Lowest level of a quantum-well structure with 200 meV barriers

In this cross-section the outer rectangles reach to infinity. The inner columns are 6, 5 and 6 nm wide, and the inner rows, from the top, 4, 6 and 3 nm high.

  1    2   [3]   4    5
  6   [7]  [8]  [9]  10
 11  [12] [13] [14] [15]
 16   17   18  [19]  20
 21   22   23   24   25

Brackets mark the well material, with V = 0 and effective mass m = 0.2. Elsewhere V = 200 meV and m = 0.22. Bound the lowest level E of −∇·c∇ + V in the plane, where c = (38.1/m) meV·nm², and its binding energy below the continuum of the quantum wells. Where is the coarse lower bound's slack?

Bounds, including those on the binding energy, are rounded outwards (lower ones down, upper ones up). Gaps and binding energies come from the printed bounds.

In meV and nm, c = 190.5 in the well and 173.2 outside. Motion along any one column or row costs at least that line's one-dimensional lowest level ε.

line | well widths | ε ≥
column 1, 6, 11, 16, 21 | no well | 200
column 2, 7, 12, 17, 22 | 10 nm | 12.9
column 3, 8, 13, 18, 23 | unbounded | 0
column 4, 9, 14, 19, 24 | 13 nm | 8.2
column 5, 10, 15, 20, 25 | 6 nm | 28.7
row 1, 2, 3, 4, 5 | 5 nm | 37.2
row 6, 7, 8, 9, 10 | 17 nm | 5.1
row 11, 12, 13, 14, 15 | unbounded | 0
row 16, 17, 18, 19, 20 | 6 nm | 28.7
row 21, 22, 23, 24, 25 | no well | 200

The outermost lines put the continuum's edge between 28.7310 and 28.7311. With ε as the potential along the other axis, and the smaller c throughout, the adiabatic bound is E ≥ 8.8 by columns and 9.5 by rows. Hard walls around a 17×10 nm rectangle give E ≤ 190.5×389π²/28900 ≤ 25.4, already a bound state.

Hersch's method gives each shared border its own number p, and adds p∫ψ² over that border to the energy on one side and −p∫ψ² on the other, which changes nothing in total. Each rectangle then separates into intervals with these Robin coefficients at their ends (c∂ψ/∂n + pψ = 0), and E is at least the lowest rectangle's level. The table gives each interval's two coefficients and its ground state, with rounded constants and coordinates measured within the rectangle, and adds up the exact levels, each rounded down.

rectangle | x ends: ground state | y ends: ground state | level ≥
1 | (open, −36): exp(0.208x) | (−175, open): exp(−1.01y) | 200 − 7.5 − 176.9 = 15.6
2 | (36, −118): cosh(0.682x + 0.32) | (−135, open): exp(−0.780y) | 200 − 80.5 − 105.3 = 14.2
3 | (118, 106): sin(0.392x + 0.56) | (−53, open): exp(−0.278y) | 29.3 − 14.8 = 14.5
4 | (−106, 87): cosh(0.612(6−x) + 1.2) | (−144, open): exp(−0.831y) | 200 − 64.9 − 119.8 = 15.3
5 | (−87, open): exp(−0.502x) | (−156, open): exp(−0.901y) | 200 − 43.8 − 140.6 = 15.6
6 | (open, −186): exp(1.07x) | (−7, 175): sin(0.288(4−y) + 0.28) | 200 − 199.8 + 14.4 = 14.6
7 | (186, −27): sin(0.0165x + 0.017) | (−6, 135): sin(0.272(4−y) + 0.37) | 0.05 + 14.1 = 14.15
8 | (27, 14): cos(0.197x − 0.62) | (−8, 53): cos(0.189y + 0.22) | 7.3 + 6.7 = 14.0
9 | (−14, 124): sin(0.148(6−x) + 0.22) | (−16, 144): sin(0.231(4−y) + 0.30) | 4.1 + 10.1 = 14.2
10 | (−124, open): exp(−0.716x) | (−129, 156): sinh(0.745(4−y) + 1.2) | 200 − 88.8 − 96.0 = 15.2
11 | (open, −183): exp(1.06x) | (112, 7): sin(0.233y + 0.35) | 200 − 193.4 + 9.3 = 15.9
12 | (183, −19): sin(0.131x + 0.14) | (185, 6): sin(0.243y + 0.24) | 3.2 + 11.2 = 14.4
13 | (19, −1): cos(0.126x − 0.67) | (160, 8): sin(0.243y + 0.28) | 3.0 + 11.2 = 14.2
14 | (1, 46): cos(0.166x − 0.032) | (55, 16): cos(0.216y − 0.93) | 5.2 + 8.9 = 14.1
15 | (−46, open): exp(−0.241x) | (143, 129): sin(0.366y + 0.45) | −11.2 + 25.4 = 14.2
16 | (open, −140): exp(0.808x) | (165, −112): sinh(0.641y + 0.82) | 200 − 113.2 − 71.3 = 15.5
17 | (140, 18): sin(0.270x + 0.32) | (185, −185): exp(1.07y) | 200 + 12.5 − 197.7 = 14.8
18 | (−18, −77): cosh(0.459x − 0.23) | (124, −160): cosh(0.925y + 1.0) | 200 − 36.6 − 148.2 = 15.2
19 | (77, 107): sin(0.324(6−x) + 0.52) | (190, −55): sinh(0.175y + 0.18) | 19.9 − 5.9 = 14.0
20 | (−107, open): exp(−0.618x) | (109, −143): cosh(0.827y + 1.0) | 200 − 66.2 − 118.6 = 15.2
21 | (open, −70): exp(0.404x) | (open, −165): exp(0.953y) | 200 − 28.3 − 157.3 = 14.4
22 | (70, 44): cos(0.282x − 0.96) | (open, −185): exp(1.07y) | 200 + 13.8 − 197.7 = 16.1
23 | (−44, −129): cosh(0.747x − 0.35) | (open, −124): exp(0.716y) | 200 − 96.6 − 88.8 = 14.6
24 | (129, 142): sin(0.375(6−x) + 0.43) | (open, −190): exp(1.10y) | 200 + 24.2 − 208.5 = 15.7
25 | (−142, open): exp(−0.820x) | (open, −109): exp(0.629y) | 200 − 116.5 − 68.7 = 14.8

Hence E ≥ 14.0, set by rectangles 8 and 19. Subdividing tightens this. Each row below uses the optimal p on its grid for the lower bound, and Rayleigh–Ritz with piecewise biquadratic functions for the upper one. Those end in exponential tails.

parts per inner side | per open side | numbers p | lower | upper | gap/binding | time
1 | 1 | 40 | 14.27 | 15.47 | 8.6% | 10 ms
2 | 2 | 180 | 14.58 | 14.87 | 2.1% | 30 ms
4 | 4 | 760 | 14.745 | 14.824 | 0.57% | 0.1 s
8 | 8 | 3120 | 14.797 | 14.818 | 0.15% | 0.6 s
16 | 17 | 13284 | 14.8121 | 14.8173 | 0.037% | 3.7 s

It binds by 13.9137 to 13.9190 meV (the table divides by the first), where the adiabatic bound allows 19.3 and the certificate 14.8.

With undivided rectangles, the best p makes all 25 levels equal, and their Lagrange multipliers act as probabilities. On the best trial state the 25 inequalities have a total slack of 14.8173 − 14.27 ≈ 0.55. The shares, uncertified, are:

rectangle | multiplier | trial probability | slack
13 | 23.7% | 25.3% | 7.6%
14 | 25.1% | 24.5% | 20.5%
8 | 16.6% | 16.5% | 8.1%
9 | 9.5% | 9.6% | 10.4%
12 | 8.8% | 9.5% | 0.4%
7 | 5.7% | 5.8% | 3.2%
15 | 3.7% | 3.0% | 4.6%
3 | 3.5% | 2.6% | 6.4%
19 | 2.3% | 1.9% | 3.5%
18 | 0.2% | 0.3% | 5.7%
4 | 0.3% | 0.3% | 11.5%
2 | 0.2% | 0.2% | 8.4%
10 | 0.1% | 0.2% | 6.4%
20 | 0.1% | 0.1% | 2.4%
17 | 0.1% | 0.1% | 0.6%
the other ten together | 0.1% | 0.1% | 0.3%